Particular solutions in a convex hexagon

The vertices are A(0, 0), B(4, 0), C(4, 1), D(3, 2), E(1, 2) and F(0, 1), anticlockwise. Enclose the lowest eigenvalues of the continuum −∇² with hard walls.

Bounds are rounded outwards (lower ones down, upper ones up), and the relative error ε is rounded up.

In polar coordinates about a corner, with θ = 0 on the next side and continuous across the polygon, write [ν] = J_ν(1.82r) sin νθ. If ν is a multiple of 180°/angle, this vanishes on both adjacent sides. The sum u of the terms below solves −∇²u = 1.82²u exactly, and is fitted to be small on the walls. Every fit starts from an accurate finite-element estimate of the level.

corner | angle | terms | r, θ at (2, 1) | value there
A | 90° | 0.52[2] + 1.68[4] | 2.236, 26.6° | 0.6141
B | 90° | −0.27[2] + 0.54[4] | 2.236, 63.4° | −0.2259
C | 135° | 0.81[4/3] − 0.45[8/3] + 1.43[4] | 2.000, 45.0° | −0.0018
D | 135° | 0.62[4/3] − 0.08[8/3] | 1.414, 45.0° | 0.2604
E | 135° | 1.08[4/3] + 0.06[8/3] | 1.414, 90.0° | 0.4744
F | 135° | 1.07[4/3] + 0.9[8/3] | 2.000, 90.0° | −0.1202

side | u at its midpoint, corner by corner | proved bound on its size along the side
AB | −0.299 + 0.042 + 0.080 + 0.159 = −0.018 | 0.027
BC | 0.021 + 0.076 − 0.197 + 0.126 = 0.026 | 0.030
CD | 0.179 − 0.018 − 0.048 − 0.101 = 0.012 | 0.029
DE | −0.002 + 0.001 + 0.276 − 0.266 = 0.009 | 0.026
EF | −0.037 − 0.035 + 0.114 − 0.036 = 0.006 | 0.024
FA | −0.0003 + 0.0049 − 0.1116 + 0.1162 = 0.0092 | 0.013

On the disc of radius 1 about (2, 1), the angular mean of u is 1.001 J₀(1.82r), whose square integrates to 1.001²π×1²(J₀² + J₁²), with J₀ = 0.328 and J₁ = 0.582 at the rim. So ‖u‖ ≥ 1.18. Then ε = (wall maximum)√area/‖u‖ ≤ 0.030√7/1.18 ≤ 0.068, and Moler–Payne puts a level between 1.82²/(1 ± ε), in [3.10, 3.56]. It is λ₁, since finite elements prove λ₂ ≥ 5.72. Longer sums, with the wavenumber refitted, give:

terms | relative error ε | lower | upper | time
16 | 0.048 | 3.20 | 3.53 | 0.2 s
24 | 0.00030 | 3.3326 | 3.3347 | 0.2 s
32 | 0.00016 | 3.3330 | 3.3342 | 0.3 s
40 | 7.0×10⁻⁶ | 3.333607 | 3.333655 | 0.4 s
48 | 1.8×10⁻⁶ | 3.333625 | 3.333638 | 0.5 s

With one corner left out and all 32 terms placed at the others, ε is 0.020 without D (ν = 4/3), 0.020 without E (ν = 4/3), 0.011 without C (ν = 4/3), 0.011 without F (ν = 4/3), 8.6×10⁻⁵ without A (ν = 2) and 8.6×10⁻⁵ without B (ν = 2).

Higher levels are enclosed in the same way, and numbered by finite-element bounds on their neighbours.

level | the one before ≤ | the next ≥ | ε, 48 terms | enclosure
2 | 3.34 | 9.09 | 5.3×10⁻⁶ | 5.761041 to 5.761103
3 | 5.77 | 11.0 | 1.5×10⁻⁵ | 9.17294 to 9.17323
4 | 9.18 | 12.5 | 4.9×10⁻⁶ | 11.17730 to 11.17742